Free energy of a lattice gas with plaquette interactions

Each site of the infinite square lattice is empty (0) or occupied (1). Every 2×2 block has Boltzmann weight 2 with one particle; 1 with just a pair along x or four particles; and is otherwise forbidden. Bound κ = lim Z^(1/N), where Z sums these weights on a rectangle of N sites with free boundaries. The free energy per site is −kT ln κ.

Bounds are rounded outwards (lower ones down, upper ones up), and the gaps between them come from the printed numbers.

Let λₙ and μₙ be the growth factors of Z per row on an open strip and on a cylinder, with rows of n sites along x. Building Z column by column instead uses a matrix S that is symmetric, because the weights are mirror symmetric. Rayleigh's principle for S, with half of a strip as trial vector, gives κ^(n−m) ≥ λₙ/λₘ for odd m < n, and tr Sⁿ gives κⁿ ≤ μₙ for even n (Calkin–Wilf).

Each growth factor is the top eigenvalue of a transfer matrix T. Rows equivalent under spatial symmetry form one class, as do those joined by a slash, which continue alike. Entry (i, j) sums the weights of all rows of class j that can follow one of class i. Rows that are forbidden, or that nothing can follow, are left out.

Strip of 1, on 0, 1: T = [1 1; 1 1], so λ₁ = 2.
Strip of 2, on 00, 01, 11: T = [0 4 1; 2 0 0; 1 0 1] has the characteristic factor x³ − x² − 9x + 8, so λ₂ ≈ 3.0791.
Cylinder of 2, joined both ways round, on 00, 01, 11: T = [0 8 1; 4 0 0; 1 0 1] has the characteristic factor x³ − x² − 33x + 32, so μ₂ ≈ 5.7628.
Strip of 3, on 000, 001, 010/101, 011, 111: T = [0 0 8 4 1; 0 4 0 0 0; 4 0 0 0 0; 2 0 0 0 0; 1 0 0 0 1] has the characteristic factor x³ − x² − 41x + 40, so λ₃ ≈ 6.4175.
Cylinder of 3, on 000, 011, 111: T = [0 12 1; 4 0 0; 1 0 1] has the characteristic factor x³ − x² − 49x + 48, so μ₃ ≈ 7.0119.
Strip of 4, on 0000, 0001, 0010, 0011, 0101, 0110/1011, 0111, 1111: T = [0 0 0 0 16 12 4 1; 0 0 8 4 0 0 0 0; 0 8 0 0 0 0 0 0; 0 4 0 0 0 0 0 0; 8 0 0 0 0 0 0 0; 4 0 0 0 0 0 0 0; 2 0 0 0 0 0 0 0; 1 0 0 0 0 0 0 1] has the characteristic factor x³ − x² − 185x + 184, so λ₄ ≈ 13.604.
Cylinder of 4, on 0000, 0001, 0101, 0111, 1111: T = [0 0 32 16 1; 0 16 0 0 0; 16 0 0 0 0; 4 0 0 0 0; 1 0 0 0 1] has the characteristic factor x³ − x² − 577x + 576, so μ₄ ≈ 24.022.
Cylinder of 6, on 000000, 000001, 000011, 000101, 000111, 010101, 010111/011011, 011111, 111111: T = [0 0 0 0 0 128 144 24 1; 0 0 0 64 16 0 0 0 0; 0 0 16 0 0 0 0 0 0; 0 64 0 0 0 0 0 0 0; 0 16 0 0 0 0 0 0 0; 64 0 0 0 0 0 0 0 0; 16 0 0 0 0 0 0 0 0; 4 0 0 0 0 0 0 0 0; 1 0 0 0 0 0 0 0 1] has the characteristic factor x³ − x² − 10593x + 10592, so μ₆ ≈ 102.92.

Each eigenvalue lies between a Rayleigh quotient and the largest ratio (Tv)ᵢ/vᵢ of a positive vector (Collatz–Wielandt), and what follows uses those enclosures unrounded, or the exact values. The table skips some odd n, takes the best m, and gives the least gap so far in ln κ over the estimated entropy, Δ ≈ 0.14 per site.
n | m | κ ≥ | κ ≤ | gap/Δ | time
2 | 1 | 1.5395 | 2.4006 | 317% | <0.01 s
3 | 1 | 1.7913 | – | 209% | <0.01 s
4 | 3 | 2.1198 | 2.2139 | 31% | <0.01 s
5 | 3 | 2.1257 | – | 29% | <0.01 s
6 | 5 | 2.1258 | 2.1649 | 13% | <0.01 s
8 | 5 | 2.1278 | 2.1457 | 6.0% | <0.01 s
10 | 5 | 2.1282 | 2.1372 | 3.0% | 0.01 s
12 | 7 | 2.1284 | 2.1330 | 1.5% | 0.03 s
14 | 9 | 2.1285 | 2.1310 | 0.84% | 0.1 s
15 | 13 | 2.1286 | – | 0.80% | 0.1 s
16 | 11 | 2.1285 | 2.1299 | 0.44% | 0.7 s

Parity matters here: λ₅/λ₄ = 2.1317 exceeds κ and μ₃^(1/3) = 1.914 is below κ. Strips and cylinders with rows along y give 2.121 ≤ κ ≤ 2.134 up to n = 10.

Altogether 2.1286 ≤ κ ≤ 2.1299, so 0.75546 ≤ ln κ ≤ 0.75608. With all weights raised to the powers 1 ∓ 0.1, μ₁₆ gives κ ≤ 2.0052 and κ ≤ 2.2654. As ln κ is convex in that power, chords to κ ≥ 2.1286 bound its slope, the mean log weight per site: 0.597 ≤ ⟨ln w⟩ ≤ 0.623. So the entropy has 0.132 ≤ ln κ − ⟨ln w⟩ ≤ 0.160.